Bounds on the magnetization of the t–J model on a chain with triangles, four-rings and four sites per cell at n = 1/2

Spin-½ electrons move on an infinite one-dimensional lattice with sites A, B, C and D in each cell, and the operators c are projected so that no site is doubly occupied. Each cell's bonds, with the far end's cell offset in brackets, are of four types:
  α: A–B, A–D, B–C, C–D
  β: B–D
  γ: A–A(1), C–C(1)
  δ: C–A(1)
Coordination numbers are 5 for A and C, and 3 for B and D.

  H = Σ_bonds [−t T_ij + J(S_i·S_j − (1/4) n_i n_j)],

with T_ij = Σ_σ (c†_iσ c_jσ + h.c.), n_i = n_i↑ + n_i↓ and S_i the spin at i. Here t = 1 and J = 0.4. There are n = 1/2 electrons per site, or 2 per cell. Let m be twice the total Sᶻ per site, and e(m) the lowest energy per site at that m. How large can m be in a ground state, with and without a field term −b m?

Bounds are rounded outwards (lower ones down, upper ones up), the lines' intercepts down and trial values Φ up. Percentages come from the printed numbers, and the percentage of saturation is rounded up.

Lower bounds come from Anderson's argument. In a symmetry-averaged state equivalent terms have equal means, so one cell of H − μ Σ n_i − 2bSᶻ has the same mean as any cluster operator h with the same total coefficient for each type of term. That mean is at least the lowest level of h over all particle numbers. The equivalent sites are A ~ C and B ~ D. The coefficients are optimized on the sites A0 B0 C0 D0 A1, and then on C0 A1 B1 C1 D1 A2 B2 C2 D2 A3, there with T_ij and S_i·S_j allowed on further pairs, in 10 s a point. Sites are named by position, so B1 is site B of cell 1. Upper bounds are from matrix-product states of bond dimension up to 56. The gap between the two is given relative to the energy 1.022 that the lowest trial state gains over uncorrelated sites, filled at random. These have energy −0.050.

At m = 1/8, with sites numbered from 1 as listed, the coefficients on five sites, at μ = 0.39 and b = 0.51, round to
  h = −2.28(T_12 + T_14)/2 − 1.72(T_23 + T_34)/2 − T_24 − 2 T_15 − T_35 + 0.78(S_1·S_2 + S_1·S_4)/2 + 0.82(S_2·S_3 + S_3·S_4)/2 + 0.4 S_2·S_4 + 0.8 S_1·S_5 + 0.4 S_3·S_5 + 0.59(n_1 n_2 + n_1 n_4)/2 − 0.99(n_2 n_3 + n_3 n_4)/2 − 0.1 n_2 n_4 − 0.2 n_1 n_5 − 0.1 n_3 n_5 − 0.77 n_1 + 0.08 n_3 − 0.09 n_5 − 0.78(n_2 + n_4)/2 − 1.17 Sᶻ_1 − 1.02 Sᶻ_3 + 0.15 Sᶻ_5 − 2.04(Sᶻ_2 + Sᶻ_4)/2.
With 0, 1, 2, … electrons the lowest levels are about 0.00, −4.14, −5.945, −5.948, −5.948, −4.52. The proved minimum gives e ≥ [−5.9482 + 0.39 × 2 + 0.51 × 0.5]/4 ≥ −1.229. A separate certificate, not shown, has less rounded coefficients, and its own minimum over all particle numbers gives −1.228.

At m = 3/8, the coefficients on five sites, at μ = −0.387 and b = 0.784, round to
  h = −2.439(T_12 + T_14)/2 − 1.561(T_23 + T_34)/2 − T_24 − 2 T_15 − T_35 − 0.222(S_1·S_2 + S_1·S_4)/2 + 1.822(S_2·S_3 + S_3·S_4)/2 + 0.4 S_2·S_4 + 0.8 S_1·S_5 + 0.4 S_3·S_5 − 0.414(n_1 n_2 + n_1 n_4)/2 + 0.014(n_2 n_3 + n_3 n_4)/2 − 0.1 n_2 n_4 − 0.2 n_1 n_5 − 0.1 n_3 n_5 + 0.063 n_1 + 0.437 n_3 + 0.274 n_5 + 0.774(n_2 + n_4)/2 − 1.094 Sᶻ_1 − 1.015 Sᶻ_3 − 1.027 Sᶻ_5 − 3.136(Sᶻ_2 + Sᶻ_4)/2.
The levels are about 0.00, −3.68, −4.658, −4.658, −4.03, −2.00. The proved minimum gives e ≥ [−4.6582 − 0.387 × 2 + 0.784 × 1.5]/4 ≥ −1.065.

The table's other lower bounds, including all those on 10 sites, come from separate certificates that are not shown. Unless stated otherwise, what follows uses the better lower bound in each row. Full polarization is m = 1/2. Each certificate holds at every m, as a line of slope b below e(m).
m | lower bound, 5 sites | lower bound, 10 sites | upper bound | gap | the better bound's line
0 | −1.250 | −1.085 | −1.072 | 1.3% | −1.085
1/8 | −1.228 | −1.062 | −1.027 | 3.4% | −1.103 + 0.321m
1/6 | −1.206 | −1.047 | −1.009 | 3.7% | −1.108 + 0.365m
1/4 | −1.159 | −1.014 | −0.966 | 4.7% | −1.129 + 0.46m
1/3 | −1.097 | −0.963 | −0.908 | 5.4% | −1.235 + 0.814m
3/8 | −1.065 | −0.928 | −0.869 | 5.8% | −1.266 + 0.899m
1/2 | −0.957 | −0.808 | −0.770 | 3.7% | –
At full polarization any large enough b will do, so no line is listed.

Without a field, no line may lie above a trial energy at the ground state's m. Here the state with m = 0 reaches −1.072, so m ≤ (−1.072 + 1.103)/0.321 ≤ 0.10. That is 20% of saturation at most. By convexity and spin reversal e(0) is the minimum, so full polarization costs at least −0.808 + 1.072 = 0.264 and at most −0.770 + 1.085 = 0.315 per site. To beat the state with m = 1/4, saturation needs b ≥ (−0.808 + 0.966)/0.25 ≥ 0.632.

In a field, m minimizes e − bm. A line a + sm and a trial value Φ of e − bm then require a + (s − b)m ≤ Φ.
  At b = 0.2 the state with m = 0 reaches −1.072, so m ≤ (−1.072 + 1.108)/(0.365 − 0.2) ≤ 0.22.
  At b = 0.4 the state with m = 1/8 reaches −1.077, so m ≤ (−1.077 + 1.266)/(0.899 − 0.4) ≤ 0.38.
  At b = 0.5 the state with m = 1/6 reaches −1.092, so m ≥ (−1.092 + 1.085)/(0 − 0.5) ≥ 0.01 and m ≤ (−1.092 + 1.266)/(0.899 − 0.5) ≤ 0.44.
  At b = 0.7 the state with m = 1/3 reaches −1.141, so m ≥ (−1.141 + 1.103)/(0.321 − 0.7) ≥ 0.10.

Convexity also brackets the field that holds a given m between chords:
  m = 1/8: b ≥ (−1.062 + 1.072)/0.125 ≥ 0.08 and b ≤ (−0.908 + 1.062)/(5/24) ≤ 0.74
  m = 1/6: b ≥ (−1.047 + 1.072)/(1/6) ≥ 0.15 and b ≤ (−0.770 + 1.047)/(1/3) ≤ 0.84
  m = 1/4: b ≥ (−1.014 + 1.072)/0.25 ≥ 0.23 and b ≤ (−0.770 + 1.014)/0.25 ≤ 0.98
  m = 1/3: b ≥ (−0.963 + 1.072)/(1/3) ≥ 0.32 and b ≤ (−0.770 + 0.963)/(1/6) ≤ 1.16
  m = 3/8: b ≥ (−0.928 + 1.027)/0.25 ≥ 0.39 and b ≤ (−0.770 + 0.928)/0.125 ≤ 1.27